Raising a lower bound a few operators at a time: H₇²⁺ on a triangular lattice with spacing 2.40 Å

H₇²⁺, on the sites (0,3), (1,0), (1,1), (1,2), (2,0), (2,1), (3,0) of a triangular lattice (axes at 60°) with spacing 2.40 Å. We keep all 5 electrons, in 7 atom-centred combinations of ROHF/cc-pVDZ orbitals of the doublet. They are 1 = s(H1), 2 = s(H2), 3 = s(H3), 4 = s(H4), 5 = s(H5), 6 = s(H6), 7 = s(H7).

Let a_p and b_p remove an up and a down electron from orbital p, and E_pq = a_p†a_q + b_p†b_q. Then H = Σ h_pq E_pq + ½ Σ (pq|rs) (E_pq E_rs − δ_qr E_ps) is defined by these rounded integrals, with h_pq = h_qp and (pq|rs) = (qp|rs) = (rs|pq). Any others are set to zero. That can drop small repulsion integrals, apart from their mean field, which we add to h. With that and the rounding, this H is only a model of the active space. Energies are in millihartree.
h11 = −1193, h22 = −1366, h33 = −1621, h44 = −1494, h55 = −1578, h66 = −1606, h77 = −1355, h13 = −1, h14 = −27, h15 = −1, h16 = 1, h17 = −1, h23 = −29, h24 = 2, h25 = −29, h26 = 4, h27 = 2, h34 = −25, h35 = −31, h36 = −31, h37 = 1, h45 = 2, h46 = −27, h47 = 2, h56 = −28, h57 = −28, h67 = −28
(11|11) = 662, (11|22) = 84, (11|33) = 129, (11|44) = 223, (11|55) = 84, (11|66) = 111, (11|77) = 75, (22|22) = 636, (22|33) = 220, (22|44) = 112, (22|55) = 219, (22|66) = 129, (22|77) = 112, (33|33) = 656, (33|44) = 224, (33|55) = 218, (33|66) = 221, (33|77) = 128, (44|44) = 623, (44|55) = 129, (44|66) = 218, (44|77) = 112, (55|55) = 647, (55|66) = 224, (55|77) = 225, (66|66) = 645, (66|77) = 224, (77|77) = 650
(14|14) = 3, (23|23) = 2, (25|25) = 2, (34|34) = 3, (36|36) = 2, (46|46) = 2, (56|56) = 3, (57|57) = 3, (67|67) = 3
(11|13) = −5, (11|14) = −14, (11|15) = 4, (11|17) = 4, (22|23) = −4, (22|24) = 2, (22|25) = −4, (22|26) = 3, (22|27) = 2, (22|34) = −3, (22|35) = 3, (22|56) = −2, (22|57) = −2, (33|13) = −6, (33|23) = −9, (33|25) = 3, (33|34) = −15, (33|35) = −5, (33|36) = −8, (33|46) = 4, (33|56) = 2, (44|13) = 3, (44|14) = −14, (44|16) = 2, (44|23) = −3, (44|24) = 3, (44|34) = −13, (44|35) = −2, (44|36) = 4, (44|45) = 5, (44|46) = −6, (44|47) = 5, (44|56) = −2, (44|67) = −3, (55|15) = 4, (55|23) = 3, (55|25) = −8, (55|34) = −2, (55|35) = −4, (55|36) = 3, (55|37) = 2, (55|45) = 5, (55|46) = −2, (55|56) = −12, (55|57) = −14, (55|67) = 5, (66|23) = −2, (66|25) = −2, (66|26) = 5, (66|34) = 3, (66|35) = 4, (66|36) = −8, (66|37) = 2, (66|46) = −8, (66|56) = −12, (66|57) = 5, (66|67) = −13, (77|17) = 4, (77|25) = −3, (77|27) = 4, (77|37) = 3, (77|46) = −3, (77|47) = 5, (77|56) = 5, (77|57) = −13, (77|67) = −11

E₀ is the lowest energy of this finite-basis H for 5 electrons with total spin 1/2. ⟨H⟩ is linear in the moments γ_pq = ⟨E_pq⟩ and Γ(pq|rs) = ⟨E_pq E_rs⟩ − δ_qr γ_ps, the spin-free one- and two-electron reduced density matrices (RDMs). As H is real, we can take the state to be real, with γ_pq = γ_qp and Γ(pq|rs) = Γ(rs|pq) = Γ(qp|sr). Minimizing ⟨H⟩ over all values of the moments that meet a chosen set of necessary conditions is a semidefinite program, and gives a lower bound (the variational 2-RDM method, or bootstrap).

Our operators are the excitations E_pq, the triplet excitations M_pq = √6 b_p†a_q, the singlet pairs S_pq = b_q a_p + b_p a_q, the triplet pairs T_pq = √6 a_q a_p, the hole pairs S† and T†, and c_p = √2 a_p and c†. The square roots only clear fractions. Averaging a state over all directions of its spin leaves γ and Γ unchanged, so we always do so, for trial states too. Then γ and Γ determine the averages of our operators' products. Normal ordering gives
⟨E_pq†E_rs⟩ = δ_pr γ_qs + Γ(qp|rs)

The N-representability conditions that we impose are:
- Sum rules, two for the number of electrons and one for the total spin: Σ γ_pp = 5, Σ_r Γ(pq|rr) = 4γ_pq and Σ Γ(pq|qp) = −4.
- Box bounds: 0 ≤ γ_pp ≤ 2, 0 ≤ Γ(pp|qq) ≤ 4, and any other γ is within ±1 and Γ within ±2.
- ⟨A†A⟩ ≥ 0 for each single operator A above.
- The square O†O has ⟨O†O⟩ ≥ 0 for every real combination O of the operators in a chosen basis, so that their moment matrix ⟨A†B⟩ is positive semidefinite. It has a block for each type of operator, and the constant 1 counts as type E. Complete blocks give the P (S, T), Q (S†, T†) and G (E, M) conditions.

This H is small enough to diagonalize, so we do that first. To make a trial state, we take the main kets of the exact lowest state, and optimize and round their amplitudes. This trial state, which we don't normalize, gives an upper bound. In its kets, pq creates the singlet pair a_p†b_q† + a_q†b_p†, pp creates a_p†b_p†, and a lone p creates a_p†.
ψ = 10|23 67 4⟩ + 7|23 56 1⟩ + 7|23 56 4⟩ + 7|23 67 1⟩ − 7|34 56 2⟩ + 7|35 67 4⟩ + 6|23 57 4⟩ − 6|34 67 2⟩ + 5|25 67 4⟩ − 5|34 57 2⟩ + 4|12 56 3⟩ + 4|33 67 4⟩ + 3|12 67 3⟩ + 3|23 66 1⟩ + 3|23 66 4⟩ − 3|34 66 2⟩ − 3|34 67 5⟩ + 3|35 67 1⟩ − 3|44 56 2⟩ − 3|46 57 2⟩ + 2|12 66 3⟩ − 2|13 57 2⟩ − 2|13 67 5⟩ − 2|14 56 2⟩ − 2|14 67 2⟩ + 2|22 67 4⟩ + 2|23 55 4⟩ + 2|23 77 4⟩ + 2|25 37 4⟩ − 2|27 33 4⟩ + 2|27 45 6⟩ − 2|27 56 1⟩ − 2|33 56 2⟩ + 2|33 56 4⟩ + 2|33 67 1⟩ − 2|33 67 2⟩ − 2|34 55 2⟩ + 2|34 55 6⟩ − 2|34 66 5⟩ − 2|34 77 2⟩ + 2|35 46 7⟩ + 2|36 47 2⟩ − 2|44 57 2⟩ − 2|44 67 2⟩ + 2|47 66 2⟩ + |12 57 6⟩ − |13 55 2⟩ + |13 55 6⟩ − |13 66 5⟩ − |14 55 2⟩ − |14 56 3⟩ − |14 57 2⟩ − |14 66 2⟩ − |14 67 3⟩ − |14 67 5⟩ + |15 34 2⟩ + |16 35 7⟩ + |17 33 2⟩ + |17 34 2⟩ − |17 35 4⟩ + |17 36 2⟩ + |17 66 2⟩ + |22 56 4⟩ + |22 57 4⟩ + |22 67 1⟩ + |23 77 1⟩ − |24 33 7⟩ + |24 66 7⟩ + |25 67 3⟩ + |25 77 4⟩ − |26 34 7⟩ − |27 35 1⟩ − |27 55 4⟩ + |33 56 1⟩ − |33 57 2⟩ + |33 57 4⟩ + |33 66 4⟩ − |33 67 5⟩ + |35 77 4⟩ − |36 57 2⟩ − |37 55 4⟩ − |44 55 2⟩ − |44 67 5⟩ + |55 67 4⟩
Its energy is U ≈ −5863.891. The orbitals hold 0.18, 0.86, 0.94, 0.85, 0.60, 0.88 and 0.70 electrons, each rounded separately. By the gap we mean U minus the lower bound, and by a gain or loss a rise or fall of the lower bound. We also solve with complete blocks beforehand, and use that bound and E₀ to judge our progress and decide when to stop.

We start from 126 operators, and add 6 by a quick search that, after each solve, takes the candidate with the highest estimated gain per operator. That gives this basis:
Complete blocks: M, S, S†, T
Block E: E11, E22, E33, E44, E55, E77
The bound is then −5996.3.

At each step we look for single operators or small groups that would rule out the current minimizer, and shortlist them, mainly by cheap estimates that use ψ. We try each candidate by solving again, and keep the one that raises the bound most per operator. Those that we show or work through are picked afterwards: the winner, and a sample that favours large gains and violations. Choices are made before rounding, and ties or very near ties are broken arbitrarily. Gains, losses and computed bounds follow from the rounded gaps, so a very small gain or loss shows as zero. Moments, matrix entries, weights and other diagnostics are each rounded from unrounded values, so they can disagree in the last digits, or show as zero when small. Numbers are computed in floating point unless they are called proved. Proved bounds are rounded outwards, and the windows between them come from the printed numbers. By the minimizer we mean the optimal moments, taken near their analytic centre if they aren't unique.

The dual solution is a certificate: it writes ⟨H⟩ as the bound plus nonnegative terms, such as weighted squares. A term's slack is its value in ψ, so the slacks add up to the gap and show where the bound, or ψ, falls short. In a tight certificate, an operator's square can therefore have a large weight only if the operator nearly annihilates ψ. A certificate's split into squares isn't unique, so squares that we quote in different places can come from different splits.

Step 1. The gap is 132.4. We try 29 candidates, and show 7.
Slack in each block or other part of the certificate, leaving out any that rounds to zero: single operators 6, E 23, M 40, S 26, S† 13, T 24.
Terms with most slack, taking at most one from each block: the square of S67 + 0.33 S77 − 0.32 S56 + 0.24 S33 + … with weight 19 has 16; the square of E77 − 0.78 E33 + 0.43 E55 − 0.33 E44 + … with weight 36 has 14; the square of M62 + 0.24 M42 + 0.24 M32 + 0.23 M55 + … with weight 10 has 14.
(a) The minimizer has γ44 = 0.69 (0.85 in ψ), Γ(44|77) = 0.66 (0.60 in ψ), γ77 = 0.62 (0.70 in ψ), Γ(44|44) = 0.03, Γ(44|57) = 0.40, Γ(57|75) = −0.11, Γ(57|77) = 0.02 and Γ(77|77) = 0.00. For O = E44 − 0.9 E77 − 0.6 E57,
⟨O†O⟩ = [γ44 + Γ(44|44)] + 0.81[γ77 + Γ(77|77)] + 0.36[γ77 + Γ(57|75)] − 1.8Γ(44|77) − 1.2Γ(44|57) + 1.08Γ(57|77) = 0.72 + 0.50 + 0.18 − 1.19 − 0.48 + 0.02 = −0.25, against 0.26 in ψ.
Adding E57 gains 4.4.
(b) The minimizer has γ11 = 0.54 (0.18 in ψ), Γ(11|22) = 0.02 (0.15 in ψ), γ22 = 0.83, Γ(11|11) = 0.00 and Γ(22|22) = 0.01. For O = E22 + 0.9 E11 − 1.2,
⟨O†O⟩ = [γ22 + Γ(22|22)] + 0.81[γ11 + Γ(11|11)] + 1.44 + 1.8Γ(11|22) − 2.4γ22 − 2.16γ11 = 0.84 + 0.44 + 1.44 + 0.04 − 1.99 − 1.17 = −0.40, against 0.27 in ψ.
Adding the constant gains 41.7.
Gains from other candidates: E32 → 1.0; E34 → 3.6; E37 → 1.5; E41 → 1.1; E66 → 41.7.
We keep the constant.

In tables, O combines the new operators, and perhaps some already in the basis, so that its square has a negative average at the minimizer.

Step 2. The gap is 90.7. We try 29 candidates, and show 8.
Terms with most slack: the square of E22 + 0.75 E33 + 0.58 E55 − 2.02 + … with weight 101 has 15; the square of M62 + 0.95 M52 + 0.95 M35 + 0.84 M65 + … with weight 1.0 has 7.
The off-diagonal moments that lower the minimizer's energy most, relative to ψ, are γ46 = 0.30 (0.03 in ψ; coefficient −54 in ⟨H⟩, counting every term with this moment), γ36 = 0.29 (0.07 in ψ; coefficient −62 in ⟨H⟩) and γ35 = 0.32 (0.19 in ψ; coefficient −62 in ⟨H⟩).
The minimizer has γ22 = 0.69 (0.86 in ψ) and Γ(23|44) = 0.45 (0.24 in ψ; coefficient −6 in ⟨H⟩). For A = E22, B = E44, C = E32 and D = E64,
⟨A†A⟩ = γ22 + Γ(22|22) = 0.693
⟨A†B⟩ = Γ(22|44) = 0.674, ⟨B†B⟩ = γ44 + Γ(44|44) = 0.861
⟨A†C⟩ = Γ(22|23) = 0.034, ⟨B†C⟩ = Γ(23|44) = 0.445, ⟨C†C⟩ = γ22 + Γ(23|32) = 0.78
⟨A†D⟩ = Γ(22|46) = 0.27, ⟨B†D⟩ = Γ(44|46) = 0.08, ⟨C†D⟩ = Γ(23|64) = 0.13, ⟨D†D⟩ = γ44 + Γ(46|64) = 0.73
So O = A − B + 0.5C − 0.3D has ⟨O†O⟩ = −0.10, against 0.45 in ψ.
Adding E32 and E64 gains 5.7, and separately they gain 3.0 and 2.6.
Other candidates:
add | O | ⟨O†O⟩ | in ψ | gain
E32 | E44 − 0.7 E22 + 0.6 E11 − 0.5 E32 − 0.5 E55 | −0.12 | 0.32 | 3.0
E32, E64, E67 | E77 − 0.7 E44 − 0.5 E33 + 0.5 E67 − 0.3 E64 + 0.2 E32 | −0.19 | 0.41 | 8.2
E36 | E44 + 0.9 E11 − 0.6 E22 − 0.6 E55 − 0.5 E33 + 0.2 E36 | −0.024 | 0.30 | 0.9
E46 | E33 − E77 − 0.7 E11 + 0.3 E46 | −0.032 | 0.47 | 1.1
E56 | E22 + 0.8 E55 + 0.7 E33 − 0.3 E56 − 1.8 | −0.047 | 0.15 | 1.7
E57 | E77 − 0.8 E33 − 0.5 E44 + 0.5 E57 + 0.4 E11 | −0.15 | 0.31 | 2.9
E67 | E77 − 0.8 E44 − 0.7 E33 + 0.6 E67 + 0.5 E55 | −0.28 | 0.41 | 3.3
We keep E67, which moves an electron from s(H7) to s(H6). The new certificate has E67 in the square of E77 − 0.94 E44 − 0.81 E33 + 0.48 E55 + 0.23 E67 + …, with weight 32, and its cross terms with E67 supply 7.0 of the coefficient 10 of Γ(55|67) in ⟨H⟩.

Step 3. The gap is 87.4. We try 29 candidates, and show 9.
The minimizer has Γ(22|33) = 0.419 (0.78 in ψ), γ22 = 0.6934, γ25 = 0.351, γ33 = 0.8179, Γ(22|22) = 0.006, Γ(22|25) = 0.033, Γ(25|33) = 0.200, Γ(25|52) = 0.027 and Γ(33|33) = 0.045. For O = E22 + 0.9 E33 + 0.5 E52 − 1.6,
⟨O†O⟩ = [γ22 + Γ(22|22)] + 0.81[γ33 + Γ(33|33)] + 0.25[γ22 + Γ(25|52)] + 2.56 + 1.8Γ(22|33) + Γ(22|25) − 3.2γ22 + 0.9Γ(25|33) − 2.88γ33 − 1.6γ25 = 4.138 (diagonal) − 4.169 (cross terms) = −0.031, against 0.16 in ψ.
Adding E52 gains 3.0.
Other candidates:
add | O | ⟨O†O⟩ | in ψ | gain
E32 | E44 − 0.8 E22 + 0.5 E11 − 0.4 E32 − 0.4 E55 | −0.10 | 0.23 | 2.5
E34 | E44 − 0.9 E22 − 0.7 E33 + 0.5 E34 + 0.4 E11 | −0.10 | 0.48 | 2.8
E42, E62, E72 | E62 + 0.5 E42 + 0.5 E72 | −0.14 | 0.46 | 1.3
E53 | E33 − 0.8 E77 − 0.5 E11 + 0.4 E53 − 0.3 E55 | −0.060 | 0.32 | 1.0
E57 | E33 − E77 − 0.6 E57 − 0.5 E11 + 0.4 E22 | −0.18 | 0.34 | 2.9
E57, E64, E66 | E77 − 0.7 E33 − 0.6 E44 + 0.5 E57 + 0.5 E66 − 0.4 E64 | −0.29 | 0.24 | 5.5
E63 | E33 − 0.9 E77 − 0.8 E11 + 0.3 E63 | −0.029 | 0.46 | 0.5
E71 | E11 + 0.9 E44 − 0.35 E55 − 0.2 E71 − 0.9 | −0.026 | 0.10 | 0.4
We keep E52, which moves an electron from s(H2) to s(H5).

Step 4. The gap is 84.4. We try 29 candidates, and show 9.
(a) The minimizer has γ22 = 0.68 (0.86 in ψ), Γ(26|72) = −0.31 (−0.16 in ψ; coefficient 0 in ⟨H⟩), Γ(26|62) = −0.53 (−0.44 in ψ; coefficient 0 in ⟨H⟩), Γ(25|52) = 0.03, Γ(25|62) = −0.19, Γ(25|72) = −0.15 and Γ(27|72) = −0.19. For O = E62 + 0.6 E72 + 0.3 E52,
⟨O†O⟩ = [γ22 + Γ(26|62)] + 0.36[γ22 + Γ(27|72)] + 0.09[γ22 + Γ(25|52)] + 1.2Γ(26|72) + 0.6Γ(25|62) + 0.36Γ(25|72) = 0.150 + 0.176 + 0.064 − 0.372 − 0.114 − 0.054 = −0.150, against 0.33 in ψ.
Adding E62 and E72 gains 0.7, and separately they gain 0.2 and 0.4.
(b) The minimizer has γ22 = 0.68 (0.86 in ψ) and Γ(23|44) = 0.44 (0.24 in ψ; coefficient −6 in ⟨H⟩). For A = E22, B = E44, C = E32 and D = E34,
⟨A†A⟩ = γ22 + Γ(22|22) = 0.69
⟨A†B⟩ = Γ(22|44) = 0.661, ⟨B†B⟩ = γ44 + Γ(44|44) = 0.85
⟨A†C⟩ = Γ(22|23) = 0.04, ⟨B†C⟩ = Γ(23|44) = 0.44, ⟨C†C⟩ = γ22 + Γ(23|32) = 0.76
⟨A†D⟩ = Γ(22|34) = 0.36, ⟨B†D⟩ = Γ(34|44) = 0.10, ⟨C†D⟩ = γ24 + Γ(23|34) = 0.22, ⟨D†D⟩ = γ44 + Γ(34|43) = 0.80
So O = A − 0.9B + 0.6C − 0.4D has ⟨O†O⟩ = −0.16, against 0.60 in ψ.
Adding E32 and E34 gains 5.4, and separately they gain 2.9 and 2.8.
Gains from other candidates: E15 → 0.5; E32 → 2.9; E32, E66 and E76 → 4.7; E32 and E76 → 4.7; E34 → 2.8; E57 → 2.7; E74 → 0.3.
We keep E32, which moves an electron from s(H2) to s(H3).

Step 5. The gap is 81.5. We try 29 candidates, and show 7.
Slack by part: E 24, M 23, S 12, S† 12, T 11.
add | O | ⟨O†O⟩ | in ψ | gain
E31 | E11 + E44 − 0.7 E55 − 0.5 E22 − 0.4 E33 + 0.35 E31 | −0.034 | 0.19 | 0.3
E57 | E33 − E77 − 0.5 E11 − 0.5 E57 + 0.4 E22 | −0.15 | 0.36 | 2.5
E34 | E44 + 0.7 E11 − 0.6 E22 − 0.5 E33 + 0.5 E34 − 0.5 E55 | −0.13 | 0.29 | 2.5
E51 | E11 + E44 − 0.8 E55 − 0.5 E22 − 0.4 E33 − 0.4 E51 | −0.049 | 0.29 | 0.3
E62, E72 | E62 + 0.7 E72 − 0.4 E33 + 0.4 E44 + 0.4 E52 | −0.20 | 0.41 | 0.6
E63 | E33 − E77 − 0.7 E11 + 0.3 E63 | −0.037 | 0.46 | 0.8
E64 | E77 − 0.7 E33 + 0.7 E55 − 0.6 E44 − 0.5 E64 | −0.13 | 0.39 | 2.2
We keep E57, which moves an electron from s(H7) to s(H5).

Step 6. The gap is 79.0. We try 29 candidates, and show 6.
add | O | ⟨O†O⟩ | in ψ | gain
E34 | E44 + 0.7 E11 − 0.6 E22 − 0.6 E33 + 0.5 E34 − 0.5 E55 | −0.13 | 0.34 | 2.1
E34, E35, E64 | E55 − 0.7 E11 − 0.7 E44 + 0.5 E35 − 0.3 E64 − 0.2 E34 | −0.13 | 0.37 | 7.4
E35 | E44 + 0.9 E11 − 0.9 E55 − 0.5 E22 − 0.5 E35 | −0.14 | 0.26 | 1.7
E64 | E77 − 0.8 E33 + 0.8 E55 − 0.6 E44 − 0.5 E64 | −0.14 | 0.44 | 2.3
E66, E76 | E77 − 0.9 E33 + 0.7 E11 − 0.6 E66 + 0.5 E55 − 0.5 E76 | −0.14 | 0.75 | 1.9
E72 | E44 + 0.8 E11 − 0.6 E22 − 0.5 E55 − 0.4 E33 + 0.3 E72 | −0.041 | 0.24 | 0.4
We keep E34, E35 and E64.

Step 7. The gap is 71.6. We try 29 candidates, and show 9.
add | O | ⟨O†O⟩ | in ψ | gain
E23 | E33 − 0.7 E77 − 0.6 E55 + 0.4 E23 − 0.2 E34 | −0.033 | 0.41 | 1.2
E27 | E44 − E77 + 0.8 E27 + 0.5 E35 − 0.3 E32 − 0.3 E67 | −0.066 | 0.66 | 0.6
E43 | E44 + 0.9 E11 − 0.5 E33 − 0.5 E55 − 0.4 E22 − 0.4 E43 | −0.12 | 0.20 | 2.8
E45 | E55 + 0.8 E22 + 0.8 E77 + 0.5 E11 − 0.3 E45 − 2.1 | −0.016 | 0.26 | 0.2
E53 | E33 − 0.9 E77 − 0.7 E55 + 0.5 E53 | −0.12 | 0.32 | 2.5
E56 | E33 − 0.9 E77 − 0.6 E11 + 0.6 E56 − 0.6 E57 | −0.13 | 0.43 | 1.9
E63 | E11 − E55 + 0.6 E44 − 0.6 E63 + 0.3 E64 | −0.13 | 0.49 | 1.3
E65 | E11 + 0.9 E44 − 0.7 E55 − 0.6 E65 − 0.5 E33 | −0.12 | 0.34 | 1.4
E76 | E77 − 0.8 E33 + 0.6 E55 − 0.4 E44 − 0.3 E76 | −0.044 | 0.33 | 1.8
We keep E43, which moves an electron from s(H3) to s(H4).

Step 8. The gap is 68.8. We try 29 candidates, and show 8.
The minimizer has Γ(33|55) = 0.69 (0.53 in ψ) and Γ(35|77) = 0.34 (0.19 in ψ; coefficient 0 in ⟨H⟩). For A = E33, B = E77, C = E55 and D = E53,
⟨A†A⟩ = γ33 + Γ(33|33) = 0.88
⟨A†B⟩ = Γ(33|77) = 0.594, ⟨B†B⟩ = γ77 + Γ(77|77) = 0.60
⟨A†C⟩ = Γ(33|55) = 0.690, ⟨B†C⟩ = Γ(55|77) = 0.333, ⟨C†C⟩ = γ55 + Γ(55|55) = 0.86
⟨A†D⟩ = Γ(33|35) = 0.090, ⟨B†D⟩ = Γ(35|77) = 0.34, ⟨C†D⟩ = γ35 + Γ(35|55) = 0.42, ⟨D†D⟩ = γ33 + Γ(35|53) = 0.83
So O = A − 0.8B − 0.7C + 0.6D has ⟨O†O⟩ = −0.13, against 0.35 in ψ.
Adding E53 gains 2.7.
Gains from other candidates: E15 → 0.4; E25 → 1.1; E41 → 0.8; E54 → 0.2; E56 and E66 → 2.0; E65 → 1.5; E73 → 0.1.
We keep E53, which moves an electron from s(H3) to s(H5).

Step 9. The gap is 66.1. We try 31 candidates, and show 8.
Terms with most slack: the square of E22 + 0.74 E55 + 0.48 E33 − 1.72 + … with weight 94 has 10; the square of M33 + 0.95 M52 + 0.81 M62 + 0.72 M57 + … with weight 1.0 has 5.
Off the diagonal, the energy is lowered most by γ46 = 0.29 (0.03 in ψ; coefficient −54 in ⟨H⟩), γ36 = 0.26 (0.07 in ψ; coefficient −62 in ⟨H⟩), γ23 = 0.38 (0.28 in ψ; coefficient −58 in ⟨H⟩) and γ25 = 0.35 (0.25 in ψ; coefficient −58 in ⟨H⟩).
add | O | ⟨O†O⟩ | in ψ | gain
E23 | E33 − 0.8 E55 − 0.7 E77 + 0.3 E23 + 0.3 E53 − 0.2 E35 | −0.052 | 0.31 | 1.2
E36 | E11 + 0.8 E44 − 0.7 E55 − 0.5 E36 + 0.3 E34 − 0.5 | −0.062 | 0.32 | 0.9
E41, E56, E65 | E11 − E33 + 0.7 E41 − 0.6 E65 + 0.6 E77 − 0.5 E56 | −0.39 | 1.1 | 4.9
E46 | E11 + E44 − 0.3 E46 − 0.3 E55 + 0.1 E34 − 0.9 | −0.031 | 0.085 | 1.8
E56 | E33 − 0.9 E77 − 0.7 E11 + 0.7 E56 − 0.6 E57 | −0.12 | 0.54 | 1.6
E65 | E11 − E55 − 0.7 E65 + 0.6 E44 + 0.4 E67 | −0.15 | 0.28 | 1.6
E72 | E44 − 0.9 E22 + 0.5 E72 − 0.4 E32 + 0.3 E64 − 0.2 E43 | −0.011 | 0.48 | 0.5
E76 | E33 − 0.9 E77 − 0.6 E55 + 0.5 E53 + 0.4 E76 − 0.3 E52 | −0.052 | 0.44 | 1.6
We keep E46, which moves an electron from s(H6) to s(H4). The new certificate has E46 in the square of E44 + 0.98 E11 − 0.12 E46 − 1.88 + …, with weight 86.

Step 10. The gap is 64.3. We try 31 candidates, and show 8.
(a) The minimizer has Γ(11|55) = 0.51 (0.10 in ψ). For A = E11, B = E55, C = E44 and D = E65,
⟨A†A⟩ = γ11 + Γ(11|11) = 0.474
⟨A†B⟩ = Γ(11|55) = 0.505, ⟨B†B⟩ = γ55 + Γ(55|55) = 0.857
⟨A†C⟩ = Γ(11|44) = 0.178, ⟨B†C⟩ = Γ(44|55) = 0.565, ⟨C†C⟩ = γ44 + Γ(44|44) = 0.829
⟨A†D⟩ = Γ(11|56) = 0.263, ⟨B†D⟩ = Γ(55|56) = 0.100, ⟨C†D⟩ = Γ(44|56) = 0.371, ⟨D†D⟩ = γ55 + Γ(56|65) = 0.75
So O = A − 0.9B + 0.6C − 0.5D has ⟨O†O⟩ = −0.047, against 0.29 in ψ.
Adding E65 gains 1.8.
(b) The minimizer has γ77 = 0.583 (0.70 in ψ), Γ(27|73) = −0.178 (−0.09 in ψ; coefficient 0 in ⟨H⟩), Γ(37|73) = −0.483 (−0.42 in ψ; coefficient 0 in ⟨H⟩), γ55 = 0.81, Γ(27|55) = −0.08, Γ(27|72) = −0.212, Γ(37|55) = −0.140 and Γ(55|55) = 0.04. For O = E37 + 0.5 E27 + 0.2 E55,
⟨O†O⟩ = [γ77 + Γ(37|73)] + 0.25[γ77 + Γ(27|72)] + 0.04[γ55 + Γ(55|55)] + Γ(27|73) + 0.4Γ(37|55) + 0.2Γ(27|55) = 0.100 + 0.093 + 0.034 − 0.178 − 0.056 − 0.016 = −0.023, against 0.29 in ψ.
Adding E27 and E37 gains 0.6, and separately they gain 0.3 and 0.1.
Gains from other candidates: E25 → 0.6; E54 → 0.1; E56 → 1.4; E72 → 0.4; E74 → 0.1; E75 → 1.0.
We keep E65, which moves an electron from s(H5) to s(H6).

Step 11. The gap is 62.5. We try 29 candidates, and show 7.
add | O | ⟨O†O⟩ | in ψ | gain
E23 | E33 − 0.8 E55 − 0.7 E77 + 0.3 E23 + 0.3 E53 − 0.2 E35 | −0.038 | 0.31 | 1.1
E23, E56, E66 | E66 − 0.8 E22 − 0.8 E55 + 0.6 E56 + 0.2 E23 | −0.12 | 0.29 | 3.3
E56 | E55 + 0.9 E22 − 0.4 E56 + 0.3 E77 + 0.2 E33 − 1.6 | −0.031 | 0.13 | 2.2
E62 | E62 + 0.6 E44 + 0.6 E52 − 0.5 E33 − 0.3 E53 − 0.3 E65 | −0.062 | 0.46 | 0.2
E62, E72 | E62 + 0.7 E72 + 0.5 E44 + 0.5 E52 − 0.4 E33 | −0.31 | 0.41 | 0.8
E72 | E22 − E44 − 0.6 E72 − 0.5 E65 + 0.4 E32 + 0.3 E67 | −0.044 | 0.57 | 0.5
E76 | E33 − 0.9 E77 − 0.6 E55 + 0.5 E53 + 0.4 E76 − 0.3 E52 | −0.036 | 0.44 | 1.8
We keep E56, which moves an electron from s(H6) to s(H5).

Step 12. The gap is 60.3. We try 35 candidates.
Slack by part: E 18, M 16, S 9, S† 10, T 7.
As a check, we then solve for each operator not yet in block E, with these gains: E12 → 0.0; E13 → 0.1; E14 → 1.3; E15 → 0.3; E16 → 0.1; E17 → 0.1; E21 → 0.1; E23 → 1.1; E24 → 0.0; E25 → 1.1; E26 → 0.2; E27 → 0.6; E31 → 0.1; E36 → 1.3; E37 → 0.2; E41 → 1.2; E42 → 0.2; E45 → 0.2; E47 → 0.4; E51 → 0.3; E54 → 0.1; E61 → 0.0; E62 → 0.3; E63 → 1.0; E66 → 0.0; E71 → 0.1; E72 → 0.5; E73 → 0.2; E74 → 0.1; E75 → 0.8; E76 → 1.7.
The best of these is also the best of our candidates. We keep E76, which moves an electron from s(H6) to s(H7).

Step 13. The gap is 58.6. We try 38 candidates, and show 10.
add | O | ⟨O†O⟩ | in ψ | gain
E23 | E33 − 0.8 E55 − 0.6 E77 + 0.4 E53 + 0.3 E23 − 0.23 E35 | −0.019 | 0.34 | 0.6
E36 | E11 − E55 − 0.6 E36 + 0.5 E44 + 0.3 E34 + 0.2 E56 | −0.038 | 0.50 | 1.3
E36, E41 | E11 − 0.9 E55 + 0.7 E41 − 0.6 E36 + 0.2 E34 | −0.13 | 0.51 | 2.2
E36, E41, E63 | E11 − 0.7 E55 + 0.6 E41 − 0.4 E36 − 0.4 E63 | −0.19 | 0.39 | 3.8
E41, E63 | E11 + 0.6 E41 − 0.6 E55 − 0.5 E33 − 0.5 E63 + 0.4 E77 | −0.18 | 0.44 | 2.0
E41, E63, E73 | E11 − 0.8 E55 + 0.6 E41 − 0.6 E63 − 0.5 E73 | −0.22 | 0.42 | 2.3
E41, E63, E75 | E11 − 0.9 E55 + 0.6 E41 − 0.5 E63 − 0.4 E75 + 0.4 E77 | −0.22 | 0.43 | 3.5
E62 | E62 − 0.8 E65 + 0.6 E67 + 0.4 E44 − 0.4 E55 + 0.3 E64 | −0.021 | 0.31 | 0.2
E63 | E11 + 0.8 E77 − 0.7 E33 − 0.6 E63 − 0.4 E55 + 0.3 E67 | −0.058 | 0.64 | 0.9
E63, E75 | E11 + 0.8 E77 − 0.5 E33 − 0.5 E63 − 0.4 E55 − 0.4 E75 | −0.070 | 0.46 | 2.2
We keep E36, which moves an electron from s(H6) to s(H3).

Step 14. The gap is 57.3. We try 32 candidates, and show 5.
add | O | ⟨O†O⟩ | in ψ | gain
E25 | (no short one found with round coefficients and a sizeable violation) | – | – | 1.5
E27, E37, E62 | E37 − 0.7 E11 + 0.6 E27 + 0.6 E55 + 0.3 E62 | −0.13 | 0.44 | 0.8
E41 | E11 − E55 + 0.7 E41 + 0.3 E56 − 0.2 E35 − 0.2 E46 | −0.053 | 0.30 | 0.9
E51 | E22 − E44 − 0.8 E51 + 0.4 E32 − 0.3 E34 − 0.3 E64 | −0.030 | 0.41 | 0.2
E63 | E33 − E77 − 0.7 E11 + 0.6 E63 − 0.4 E67 + 0.2 E43 | −0.056 | 0.61 | 1.4
We keep E25, which moves an electron from s(H5) to s(H2).

Steps 15 to 17, showing only what we keep:
step | gap | add | O | ⟨O†O⟩ | in ψ | gain
15 | 55.8 | E63 | E33 − E77 − 0.7 E11 + 0.5 E63 − 0.4 E67 + 0.2 E43 | −0.049 | 0.55 | 1.4
16 | 54.4 | E75 | (no short one found with round coefficients and a sizeable violation) | – | – | 1.4
17 | 53.0 | E41 | E11 − E55 + 0.8 E41 + 0.5 E77 − 0.4 E25 − 0.4 E75 | −0.087 | 0.35 | 1.1

With 19 operators added, the bound is −5915.8 and the gap is 51.9. We stop here, because little is left to gain in this way.

Gains from completing one block: E → 7.3; T† → 0.0.
Completing every block, which gives all of P, Q and G, would leave a gap of 44.6. Adding the T1 and T2 conditions as well, ⟨O†O + OO†⟩ ≥ 0 for every cubic O, would leave 26.68.

To see which of the first 16 choices still matter, we take each out of the final basis in turn:
operators | gain when added | loss if removed now
1 | 41.7 | 48.8
E67 | 3.3 | 2.9
E52 | 3.0 | 3.6
E32 | 2.9 | 2.8
E57 | 2.5 | 3.3
E34, E35, E64 | 7.4 | 11.1
E43 | 2.8 | 2.2
E53 | 2.7 | 2.0
E46 | 1.8 | 2.0
E65 | 1.8 | 2.0
E56 | 2.2 | 1.9
E76 | 1.7 | 1.6
E36 | 1.3 | 2.0
E25 | 1.5 | 1.6
E63 | 1.4 | 1.6
E75 | 1.4 | 1.5

The sum-of-squares certificate for the conditions that we chose, rounded to rational numbers and verified in exact arithmetic, proves E₀ ≥ −5915.8. These are some of its main squares:
weight | operator | slack
148 | E22 + 0.67 E33 + 0.64 E55 − 2.43 + … | 6
107 | E44 + 0.73 E11 − 0.23 E55 − 0.98 + … | 6
88 | S33 − 0.15 S23 − 0.11 S34 − 0.11 S36 + … | 1
80 | S66 − 0.2 S67 − 0.11 S56 − 0.11 S36 + … | 2
40 | E55 + 0.45 E77 + 0.2 E25 − 1.01 + … | 5
3.1 | M65 + 0.85 M35 − 0.66 M52 − 0.62 M62 + … | 2
The sum E11 + E44 counts the electrons in s(H1) and s(H4) together, and that number fluctuates much less than its parts: its variance is 0.043 in ψ, against 0.16 for E44 alone.
To see why S66 and S67 go together, note that S66|23 66 4⟩ = S67|23 67 4⟩. These kets have amplitudes 3 and 10 in ψ, so they cancel in S66 − 0.3 S67. Its square averages to 0.034 in ψ, against 0.12 for S66 alone.

With the trial state, we have proved −5915.8 ≤ E₀ ≤ −5863.8, a window of 52.0. Our earlier diagonalization gave E₀ ≈ −5877.7, so the lower bound is off by 38.1 and the upper by 13.9.